A trapped electron with 26 nuclei, in a field

An electron spin 1/2 has H = 300 Sᶻ + Σ A S·I (model values, MHz) with 6 × ³⁹K (I = 3/2, A = 30), 8 × ¹⁹F (I = 1/2, A = 8) and 12 × ²³Na (I = 3/2, A = 2). Bound the lowest energy E at M = Sᶻ + Σ Iᶻ = −45/2, 1/2 and 19/2.

Bounds are rounded outwards (lower ones down, upper ones up), and the pieces' minima and the coefficients in Hψ/ψ are rounded down. Gains and percentages come from the printed bounds.

A star of bonds has no sign problem, so by Perron–Frobenius each group's total spin K is maximal in the lowest state, K = (9, 4, 18). Give each a piece A S·K + βSᶻ − μm, with m = Sᶻ + Kᶻ. These sum to H − μM if Σβ = 300 + 2μ, and then E ≥ μM + the sum of their minima. Their lower Breit–Rabi levels are −A/4 − μm − ½√(A²(K+½)² + 2Aβm + β²), or AK/2 ± β/2 − μm in the stretched states m = ±(K+½). With μ = 0, β = (231, 58, 11) gives E ≥ −258.696 − 46.464 − 24.270 = −329.43 at every M.

Barta's bound is E ≥ min Hψ/ψ for any ψ > 0, with the off-diagonal elements made negative. View a group as 2K qubits with n up, and take ψ = Π zⁿ. To the diagonal energy, flip-flops add −Σ|A|z(2K − n)/2 with the electron up, and −Σ|A|n/(2z) with it down.

M = −45/2. The basis state Sᶻ = −1/2, Kᶻ = (0, −4, −18) gives E ≤ −(300 − 8×4 − 2×18)/2 = −116. With μ = −9.4 the minima are:
  A = 30, β = 209.2, at m = −3/2: −7.5 − 14.1 − ½√(285² − 18828 + 209.2²) ≥ −184.513
  A = 8, β = 41, at m = −7/2: −2 − 32.9 − ½√(36² − 2296 + 41²) ≥ −47.948
  A = 2, β = 31, at m = −37/2 (stretched): 18 − 15.5 − 173.9 ≥ −171.400
So E ≥ −184.513 − 47.948 − 171.400 + 211.5 = −192.361. With z = (0.91, 0.15, 0.033), Hψ/ψ is at least:
  electron up, Σn = 8: −270.688 + 28.65n₁ + 4.6n₂ + 1.033n₃, least at (0, 0, 8): −262.424
  electron down, Σn = 9: 19 − 31.484n₁ − 30.667n₂ − 31.304n₃, least at (9, 0, 0): −264.356
So E ≥ −264.356 by Barta. Diagonalizing 99 states certifies [−189.575, −189.574], with ⟨Kᶻ⟩ ≈ (−0.58, −3.70, −17.94).

M = 1/2. The basis state Sᶻ = −1/2, Kᶻ = (9, 4, −12) gives E ≤ −(300 + 30×9 + 8×4 − 2×12)/2 = −289. With μ = −1.2 the minima are:
  A = 30, β = 142, at m = 17/2: −7.5 + 10.2 − ½√(285² + 72420 + 142²) ≥ −205.753
  A = 8, β = 42.6, at m = 7/2: −2 + 4.2 − ½√(36² + 2385.6 + 42.6²) ≥ −34.869
  A = 2, β = 113, at m = −23/2: −0.5 − 13.8 − ½√(37² − 5198 + 113²) ≥ −61.576
So E ≥ −205.753 − 34.869 − 61.576 − 0.6 = −302.798. With z = (1.6, 1.6, 1.8), Hψ/ψ is at least:
  electron up, Σn = 31: −567 + 39n₁ + 10.4n₂ + 2.8n₃, least at (0, 0, 31): −480.2
  electron down, Σn = 32: 19 − 24.375n₁ − 6.5n₂ − 1.556n₃, least at (18, 8, 6): −481.086
So E ≥ −481.086 by Barta. Diagonalizing 342 states certifies [−297.115, −297.114], with ⟨Kᶻ⟩ ≈ (8.92, 3.95, −11.88).

M = 19/2. The basis state Sᶻ = −1/2, Kᶻ = (9, 4, −3) gives E ≤ −(300 + 30×9 + 8×4 − 2×3)/2 = −298. With μ = −1 the minima are:
  A = 30, β = 138, at m = 17/2: −7.5 + 8.5 − ½√(285² + 70380 + 138²) ≥ −205.549
  A = 8, β = 42, at m = 7/2: −2 + 3.5 − ½√(36² + 2352 + 42²) ≥ −35.284
  A = 2, β = 118, at m = −5/2: −0.5 − 2.5 − ½√(37² − 1180 + 118²) ≥ −62.400
So E ≥ −205.549 − 35.284 − 62.400 − 9.5 = −312.733. With z = (1.7, 2.5, 13), Hψ/ψ is at least:
  electron up, Σn = 40: −1026 + 40.5n₁ + 14n₂ + 14n₃, least at (0, 8, 32): −466
  electron down, Σn = 41: 19 − 23.824n₁ − 5.6n₂ − 1.077n₃, least at (18, 8, 15): −470.787
So E ≥ −470.787 by Barta. Diagonalizing 317 states certifies [−306.322, −306.321], with ⟨Kᶻ⟩ ≈ (8.89, 3.93, −2.84).

Each bound's distance from the upper end of E's enclosure, relative to that end's gain below the basis state. The last two bounds optimize a log ψ that is quadratic in the n's:
M | gain | pieces | Barta | quadratic, lower | quadratic, upper
−45/2 | 73.574 | 3.8% | 102% | −189.596 (0.030%) | −189.574 (<0.01%)
1/2 | 8.114 | 70% | 2267% | −308.11 (136%) | −297.078 (0.44%)
19/2 | 8.321 | 77% | 1977% | −317.20 (131%) | −306.269 (0.62%)